A sum of squares for the cluster model in a field on an infinite decorated chain of three sites per cell

Each site has a spin ½ with Pauli matrices X, Y, Z, and a string is a product of these. H is the sum of h over all shifts of the site numbers by multiples of 3. Enclose the ground-state energy per cell, e₀, for
  h = −4X₁Z₂ − 3Z₂Z₃Z₄X₅Z₆Z₈ − 3Z₂X₃Z₅ − 2X₁ − 2X₂ − 3X₃

Bounds are rounded outwards (lower ones down, upper ones up). Unless stated otherwise, percentages come from the rounded numbers as printed.

Giving each term its own lowest eigenvalue, e₀ ≥ −17. The aim is to write the energy as a constant plus squares A†A, whose means cannot be negative. H is unchanged by shifts. Average the ground state over them, and write ≃ between operators that then have equal means. In A†A, two strings with real coefficients leave a cross term only if they commute, and a relative factor i reverses that. Take
  A₁ = 2X₄Z₅ − 6Z₅ + 3Z₅X₆ + X₁X₃Z₅ + 3iZ₂Z₃Z₄Y₅Z₆Z₈
    A₁†A₁ = 59 − 24X₄ + 12X₄X₆ + 4X₁X₃X₄ − 36X₆ − 12X₁X₃ − 36Z₂Z₃Z₄X₅Z₆Z₈ + 6X₁X₃X₆ ≃ 59 − 24X₁ + 4X₁X₃X₄ − 36X₃ − 36Z₂Z₃Z₄X₅Z₆Z₈ + 6X₁X₃X₆
  A₂ = 3 − X₂ − 3Z₂X₃X₄
    A₂² = 19 − 6X₂ − 18Z₂X₃X₄
  A₃ = 9 − 4Z₂X₃Z₅ − 5X₄Z₅ − 2X₅
    A₃² = 126 − 72Z₂X₃Z₅ − 90X₄Z₅ − 36X₅ + 40Z₂X₃X₄ ≃ 126 − 72Z₂X₃Z₅ − 90X₁Z₂ − 36X₂ + 40Z₂X₃X₄
Let W = 2A₁†A₁ + 2A₂² + A₃², and compare it with the energy term by term:
operator | coefficient in W | in 24h
X₁Z₂ | −90 | −96
Z₂Z₃Z₄X₅Z₆Z₈ | 2·(−36) = −72 | −72
Z₂X₃Z₅ | −72 | −72
X₁ | 2·(−24) = −48 | −48
X₂ | 2·(−6) − 36 = −48 | −48
X₃ | 2·(−36) = −72 | −72
X₁X₃X₄ | 2·4 = 8 | 0
X₁X₃X₆ | 2·6 = 12 | 0
Z₂X₃X₄ | 2·(−18) + 40 = 4 | 0
1 | 2·59 + 2·19 + 126 = 282 | 0
So 24h ≃ W − 282 − 6X₁Z₂ − 8X₁X₃X₄ − 12X₁X₃X₆ − 4Z₂X₃X₄. As ⟨W⟩ ≥ 0 and no string's mean exceeds 1 in size, e₀ ≥ (−282 − 6 − 8 − 12 − 4)/24 = −13.

For an upper bound, start from the uniform mixture with X₁ = X₁Z₂ = X₃ = 1, repeated every three sites. With c = cos θ and s = sin θ, U = exp(iθG/2) has U†PU = cP + i·sPG if P anticommutes with G. Apply U, with all its repeats, in turn for
  G = Z₂Z₃Y₄X₅Z₆Z₈, c₁ = 12/13, s₁ = 5/13
  G = X₁Y₂, c₂ = 40/41, s₂ = −9/41
Only products of the fixed strings have nonzero means in the starting state, so ⟨X₁Z₂⟩ = c₂ = 40/41, ⟨Z₂Z₃Z₄X₅Z₆Z₈⟩ = s₁c₂² = 8000/21853, ⟨Z₂X₃Z₅⟩ = c₂² = 1600/1681, ⟨X₁⟩ = c₁ = 12/13, ⟨X₂⟩ = −s₂ = 9/41, ⟨X₃⟩ = c₁² = 144/169. This gives ⟨h⟩ = −4·(40/41) − 3·(8000/21853) − 3·(1600/1681) − 2·(12/13) − 2·(9/41) − 3·(144/169) ≤ −12.6975.

Hence −13 ≤ e₀ ≤ −12.6975, a gap of 2.4% of the trial energy's depth below the spectrum's mean (at 0). A ring of 12 sites gives −12.741 (uncertified). Of the unrounded lower bound's slack in that ring, in shares rounded to add up, the squares in turn hold 62%, 8%, 13%, and the leftover terms 17%.